A moment hierarchy for spins 3/2 on a polyhedron of 6 triangles, 6 quadrilaterals and 6 pentagons

All 20 sites have spin s = 3/2. H = Σ J Sᵢ·Sⱼ over 36 bonds:
J = 1 on the path 1–2–…–20, 1–4, 1–8, 2–9, 3–10, 4–8, 4–10, 5–20, 6–15, 7–12, 8–10, 11–20, 13–15, 13–18, 13–19, 14–17, 15–19, 16–19
It has 1.1×10¹² states and 12 site symmetries. Enclose its ground-state energy E₀.

Bounds are rounded outwards (lower ones down, upper ones up). Gaps and percentages come from the printed bounds.

Luttinger–Tisza. As a matrix, J + diag(μ) ⪰ 0 for μ = 2.54 on {1,3,9,14,16,18}, 2.89 on {2,17}, 1.96 on {4,8,10,13,15,19} and 2.79 on {5,6,7,11,12,20}. Then H + ½Σ μSᵢ² is a sum of squares, and E₀ ≥ −½Σ μ s(s+1) = −½(6×2.54×3.75 + 2×2.89×3.75 + 6×1.96×3.75 + 6×2.79×3.75) ≥ −92.850. With s² instead, unentangled states have ⟨H⟩ ≥ −55.710.

Or split H into solvable pieces and their symmetry images, and add up the minima. S(A) sums the spins on the sites A:
  S₂·S(1,3,9) ≥ −(3/2)×(9/2 + 1) = −8.25; likewise S₁₇·S(14,16,18)
  0.5 S(1,4,8)² ≥ 0.5×(1/2)×(3/2) = 0.375; likewise S(3,4,10)², S(8,9,10)², S(13,14,15)², S(13,18,19)² and S(15,16,19)²
  0.5 S₅·S(4,6) ≥ −0.5×(3/2)×(3 + 1) = −3 [12 images]
Pairs in several pieces get their full J: 2×0.5 = 1 on 4–5, 5–6 (and pairs equivalent by symmetry). Subtract the squares' s(s+1) terms, 9×3.75 = 33.75. So E₀ ≥ −2×8.25 + 6×0.375 − 12×3 − 33.75 = −84. Luttinger–Tisza's optimum would make S₂·S(1,3,9) ≈ −10.8, below its minimum.

Matrix-product states of spin 0 keeping 10, 30, 100 and 300 multiplets (21 s) certify E₀ ≤ −66.878, −67.884, −68.091 and −68.101. From below, minimize ⟨H⟩ over moments that obey ⟨O†O⟩ ≥ 0 for O in a growing span of operators, and two commutator conditions that any ground state meets. Quadratics are Sᵢ·Sⱼ, Sᵢ×Sⱼ and the symmetric traceless tensors SᵢᵃSⱼᵇ (also with i = j). Gaps are relative to the best trial energy, −68.101:
  the identity and the 20 spins, which is Luttinger–Tisza with the best μ (28 moments, <0.1 s): E₀ ≥ −92.628, gap 36%
  + quadratics on the 36 bonds (287 moments, 0.2 s): E₀ ≥ −70.859, gap 4.0%
  + quadratics on 96 pairs within distance 2 (1040 moments, 2 s): E₀ ≥ −70.286, gap 3.2%
  + quadratics on all 190 pairs (1757 moments, 9 s): E₀ ≥ −69.892, gap 2.6%
  + ⟨[H, Sᵢ·Sⱼ×Sₖ]⟩ = 0 (1757 moments, 9 s): E₀ ≥ −69.810, gap 2.5%
  + ⟨[O†, [H, O]]⟩ ≥ 0 (1757 moments, 26 s): E₀ ≥ −69.534, gap 2.1%
So −3.4767 ≤ E₀/20 ≤ −3.4050. Entanglement gains at least −55.71 + 68.101 = 12.391, and the enclosure's width, 1.433, is 12% of that.

The quadratics gain 22.736 in reaching −69.892. That bound falls to −72.032 (9% of the gain lost) without Sᵢ·Sⱼ, falls to −83.513 (60% of the gain lost) without Sᵢ×Sⱼ and falls to −69.928 (under 1% of the gain lost) without the tensors.

Uncertified mean ⟨Sᵢ·Sⱼ⟩ in the last relaxation (trial state in brackets), for 78 of the 190 pairs:
  distance 1: −2.58 (−2.58) on 6 pairs like 1–2, −2.21 (−2.28) on 12 pairs like 1–4, −2.60 (−2.65) on 6 pairs like 4–5, 0.39 (0.80) on 6 pairs like 4–8, −2.38 (−2.35) on 6 pairs like 5–6
  distance 2: 1.77 (1.86) on 6 pairs like 1–3, 1.77 (1.81) on 12 pairs like 1–5
  distance 3: −1.81 (−1.83) on 6 pairs like 1–6
  distance 4: 0.93 (1.10) on 12 pairs like 1–13
  distance 5: −1.51 (−1.57) on 6 pairs like 1–14
The pieces' gap of 23% arises as the trial state's unrounded correlations give S₂·S(1,3,9) ≈ −7.74 against −8.25, 0.5 S(1,4,8)² ≈ 1.9 against 0.375 and 0.5 S₅·S(4,6) ≈ −2.50 against −3.

With ⟨H⟩ at most the trial energy, quadratics and commutators certify that in any ground state ⟨Sᵢ·Sⱼ⟩, averaged over the 6 pairs like 4–8, is in [−0.62, 1.52], which leaves its sign open. Likewise S(S+1) ≤ 11.1, so the total spin is at most 2.